Closed-form bounds for a C₂₀H₁₄ hydrocarbon with four hexagons in the Hubbard model

The molecule is C₂₀H₁₄, with the SMILES C=C1C=CC(=C)C2=C1C=CC1=C2C2=CC=CC=C2C=C1. Its 20 carbons, numbered in that order, have one π orbital each, and the 23 bonds are 1–2–3–4–5–6, 7–8–…–20, 2–8, 5–7, 7–12, 11–20 and 13–18. The Hamiltonian is H = −t Σ hᵢⱼ + U Σ nᵢ↑nᵢ↓, where hᵢⱼ = Σσ (c†ᵢσ cⱼσ + h.c.) hops along a bond. Here t = 1 and U = 4, so energies are in units of t.

We bracket E₀, the lowest energy of this finite lattice model with 20 π electrons, from the bond graph and its spectrum. Working figures are rounded, while bounds come from interval arithmetic.

Bounds are rounded outwards (lower ones down, upper ones up), and working figures to the nearest. Gaps and percentages come from the printed bounds, and a percentage after “at least” is rounded down.

The graph is bipartite, with the 10 atoms 1, 3, 5, 8, 10, 12, 14, 16, 18 and 20 on one sublattice and 10 on the other, so by Lieb's theorem the ground state has spin 0. Its adjacency matrix A has no zero eigenvalues, and the eigenvalues are ±x, where y = x² solves y¹⁰ − 23y⁹ + 219y⁸ − … + 25 = 0. So x = 2.5380, 2.2047, 1.8159, 1.6044, 1.4349, 1.2123, 1.1066, 0.7395, 0.6436 and 0.3348. Dropping the repulsion gives E₀ ≥ −2Σx ≥ −27.270.

Langer and Mattis's bound splits H − 20 by spin, into two copies of Tσ + Σsᵢ(nᵢσ − ½), where Tσ is one spin's hopping and sᵢ = 2nᵢ,−σ − 1 = ±1 is conserved. With s the diagonal matrix of those signs, each is at least −½tr√(A² + 1 − (As + sA)). Changing sign on one sublattice reverses only the last term, so by concavity it can be dropped:
E₀ ≥ 20 − tr√(A² + 1) ≈ 20 − 2(2.7279 + 2.4209 + 2.0730 + 1.8905 + 1.7490 + 1.5715 + 1.4915 + 1.2437 + 1.1892 + 1.0546) = −14.8236, and the certified bound is E₀ ≥ −14.824.

Counting closed walks avoids the eigenvalues. From tr A² = 46, Jensen's inequality gives E₀ ≥ 20 − 20√(23/10 + 1) ≥ −16.332. The graph has 23 bonds, 34 two-bond paths, 50 three-bond paths, eight three-armed stars and four 6-cycles, so tr A⁴ = 2×23 + 4×34 = 182 and tr A⁶ = 2×23 + 12×34 + 6×50 + 12×8 + 12×4 = 898. The Gauss rule with these moments of y = x² has nodes at the roots of 127y² − 799y + 682, 1.01843 and 5.27291, with weights 13.97543 and 6.02457. It can only overestimate √(y + 1), whose fourth derivative is negative, so E₀ ≥ −14.945, which recovers 92% of the 1.508 that Jensen lost.

For upper bounds, let the two spins fill the negative levels of −A with opposite staggered potentials ±Δ. At Δ = 1.5, with ω = √(x² + Δ²), each eigenvalue ±x contributes −x²/ω to the hopping energy and Δ/ω to the total staggered moment.

x | eigenvalues | ω | x²/ω | Δ/ω
2.5380 | 2 | 2.9481 | 2.1849 | 0.5088
2.2047 | 2 | 2.6666 | 1.8228 | 0.5625
1.8159 | 2 | 2.3553 | 1.4000 | 0.6369
1.6044 | 2 | 2.1964 | 1.1720 | 0.6829
1.4349 | 2 | 2.0758 | 0.9919 | 0.7226
1.2123 | 2 | 1.9286 | 0.7620 | 0.7778
1.1066 | 2 | 1.8640 | 0.6570 | 0.8047
0.7395 | 2 | 1.6724 | 0.3270 | 0.8969
0.6436 | 2 | 1.6322 | 0.2538 | 0.9190
0.3348 | 2 | 1.5369 | 0.0729 | 0.9760

The hopping energy is −19.2886, and the moment per atom is m = 0.74881. Each atom's double occupancy is (1 − mᵢ²)/4, and uneven moments only lower the total, so this spin-density wave's repulsion is at most 20(1 − m²) ≈ 8.7857, and E₀ ≤ −10.502. A self-consistent unrestricted determinant reaches −10.570, with |n↑ − n↓| = 0.88 (1, 6), 0.77 (3, 4, 10, 17, 19, 20), 0.76 (9, 14, 15, 16), 0.68 (2, 7, 8, 12) and 0.67 (5, 11, 13, 18) on the atoms in brackets.

A product of singlets puts the six-electron ground state on the hexagons {7, 8, 9, 10, 11, 12} and {13, 14, 15, 16, 17, 18} (at most −3.6687 each) and the two-electron one on 1–2, 3–4, 5–6 and 19–20 (2 − √8 = −0.8284 each). The other seven bonds average to zero, so E₀ ≤ −10.651.

With the product of singlets, −14.824 ≤ E₀ ≤ −10.651, a gap of 39% of that state's binding energy from separate atoms. A matrix-product state of bond dimension 200 reaches −12.838, so at least 52% of that gap is on the upper side. Redoing the closed-form constructions at other U, with Δ retuned (to 0, the free determinant, for U ≤ 1), gives:

U | E₀ ≥ | ≤ spin-density wave | ≤ product of singlets | gap to the best of these
0.5 | −24.929 | −24.769 | −21.612 | 0.65%
1 | −22.888 | −22.269 | −19.448 | 2.8%
2 | −19.533 | −17.271 | −15.763 | 13%
8 | −9.642 | −5.608 | −5.984 | 61%
16 | −5.440 | −2.856 | −3.105 | 75%